Bounds on the magnetization of the periodic Anderson model on the chain at n = 9/5

Spin-½ electrons move on an infinite one-dimensional lattice. Each site i also has a second orbital, labelled i′. The bonds are j–(j+1). Each site has two bonds.

  H = −Σ_bonds t T_ij + Σ_sites [U₂ d_i′ + ε′ n_i′ − v T_ii′],

with T_ij = Σ_σ (c†_iσ c_jσ + h.c.), n_i = n_i↑ + n_i↓ and d_i = n_i↑ n_i↓. Here t = 1, U₂ = 6, ε′ = −1.5 and v = 0.5. There are n = 9/5 electrons per site. Let m be twice the total Sᶻ per site, and e(m) the lowest energy per site at that m. How large can m be in a ground state, with and without a field term −b m?

Bounds are rounded outwards (lower ones down, upper ones up), and the lines' intercepts down. Percentages come from the printed numbers, and the percentage of saturation is rounded up.

Lower bounds come from Anderson's argument. In a symmetry-averaged state equivalent terms have equal means, so one cell of H − μ Σ (n_i + n_i′) − 2bSᶻ has the same mean as any cluster operator h with the same total coefficient for each type of term. That mean is at least the lowest level of h over all particle numbers. The coefficients are optimized on the sites 0 1, and then on 0 1 2, there with T_ij and S_i·S_j allowed on further pairs (S_i the spin at i), in 0.9 s a point. Upper bounds are from matrix-product states of bond dimension up to 56. The gap between the two is given relative to the energy 0.977 that the lowest trial state gains over uncorrelated sites, filled at random so as to minimize just the on-site terms. These have energy −1.826.

At m = 1/5, with sites numbered from 1 as listed, the coefficients on two sites, at μ = −1.101 and b = 0.003, round to
  h = −0.5(T_11′ + T_22′)/2 − T_12 + 6(d_1′ + d_2′)/2 − 0.399(n_1′ + n_2′)/2 + 1.101(n_1 + n_2)/2 − 0.006(Sᶻ_1 + Sᶻ_2)/2 − 0.006(Sᶻ_1′ + Sᶻ_2′)/2.
With 0, 1, 2, … electrons the lowest levels are about 0.00, −0.61, −1.18, −1.356, −1.356, 0.11, 1.73, 4.55, 7.40. The proved minimum gives e ≥ −1.3561 − 1.101 × 1.8 + 0.003 × 0.2 ≥ −3.338.

At m = 7/5, the coefficients on two sites, at μ = 0.015 and b = 2.055, round to
  h = −0.5(T_11′ + T_22′)/2 − T_12 + 6(d_1′ + d_2′)/2 − 1.515(n_1′ + n_2′)/2 − 0.015(n_1 + n_2)/2 − 4.11(Sᶻ_1 + Sᶻ_2)/2 − 4.11(Sᶻ_1′ + Sᶻ_2′)/2.
The levels are about 0.00, −2.19, −4.01, −5.640, −5.640, −5.639, −3.67, −0.38, 2.94. The proved minimum gives e ≥ −5.6401 + 0.015 × 1.8 + 2.055 × 1.4 ≥ −2.737.

The table's other lower bounds, including all those on 3 sites, come from separate certificates that are not shown. Unless stated otherwise, what follows uses the better lower bound in each row. Full polarization is m = 9/5. Each certificate holds at every m, as a line of slope b below e(m).
m | lower bound, 2 sites | lower bound, 3 sites | upper bound | gap | the better bound's line
0 | −3.338 | −2.969 | −2.801 | 17% | −2.969
1/5 | −3.338 | −2.969 | −2.803 | 17% | −2.969
3/5 | −3.337 | −2.969 | −2.800 | 17% | −2.969
1 | −3.241 | −2.962 | −2.793 | 17% | −3.089 + 0.127m
7/5 | −2.737 | −2.631 | −2.520 | 11% | −4.337 + 1.218m
9/5 | −1.915 | −1.915 | −1.888 | 2.8% | –
At full polarization any large enough b will do, so no line is listed.

Without a field, no line may lie above a trial energy at the ground state's m. Here the state with m = 1/5 reaches −2.803, so m ≤ (−2.803 + 4.337)/1.218 ≤ 1.26. That is 70% of saturation at most. By convexity and spin reversal e(0) is the minimum, so full polarization costs at least −1.915 + 2.803 = 0.888 and at most −1.888 + 2.969 = 1.081 per site. To beat the state with m = 7/5, saturation needs b ≥ (−1.915 + 2.520)/0.4 ≥ 1.512.

In a field, m minimizes e − bm. A line a + sm and a trial value Φ of e − bm then require a + (s − b)m ≤ Φ.
  At b = 0.2 the state with m = 1 reaches −2.993, so m ≥ (−2.993 + 2.969)/(0 − 0.2) ≥ 0.12 and m ≤ (−2.993 + 4.337)/(1.218 − 0.2) ≤ 1.33.
  At b = 0.5 the state with m = 1 reaches −3.293, so m ≥ (−3.293 + 2.969)/(0 − 0.5) ≥ 0.64 and m ≤ (−3.293 + 4.337)/(1.218 − 0.5) ≤ 1.46.
  At b = 0.7 the state with m = 7/5 reaches −3.500, so m ≥ (−3.500 + 2.969)/(0 − 0.7) ≥ 0.75 and m ≤ (−3.500 + 4.337)/(1.218 − 0.7) ≤ 1.62.
  At b = 1 the state with m = 7/5 reaches −3.920, so m ≥ (−3.920 + 3.089)/(0.127 − 1) ≥ 0.95.

Convexity also brackets the field that holds a given m between chords (lower limits under 0.01 are left out):
  m = 1/5: b ≤ (−2.793 + 2.969)/0.8 ≤ 0.22
  m = 3/5: b ≤ (−2.793 + 2.969)/0.4 ≤ 0.44
  m = 1: b ≤ (−2.520 + 2.962)/0.4 ≤ 1.11
  m = 7/5: b ≥ (−2.631 + 2.793)/0.4 ≥ 0.40 and b ≤ (−1.888 + 2.631)/0.4 ≤ 1.86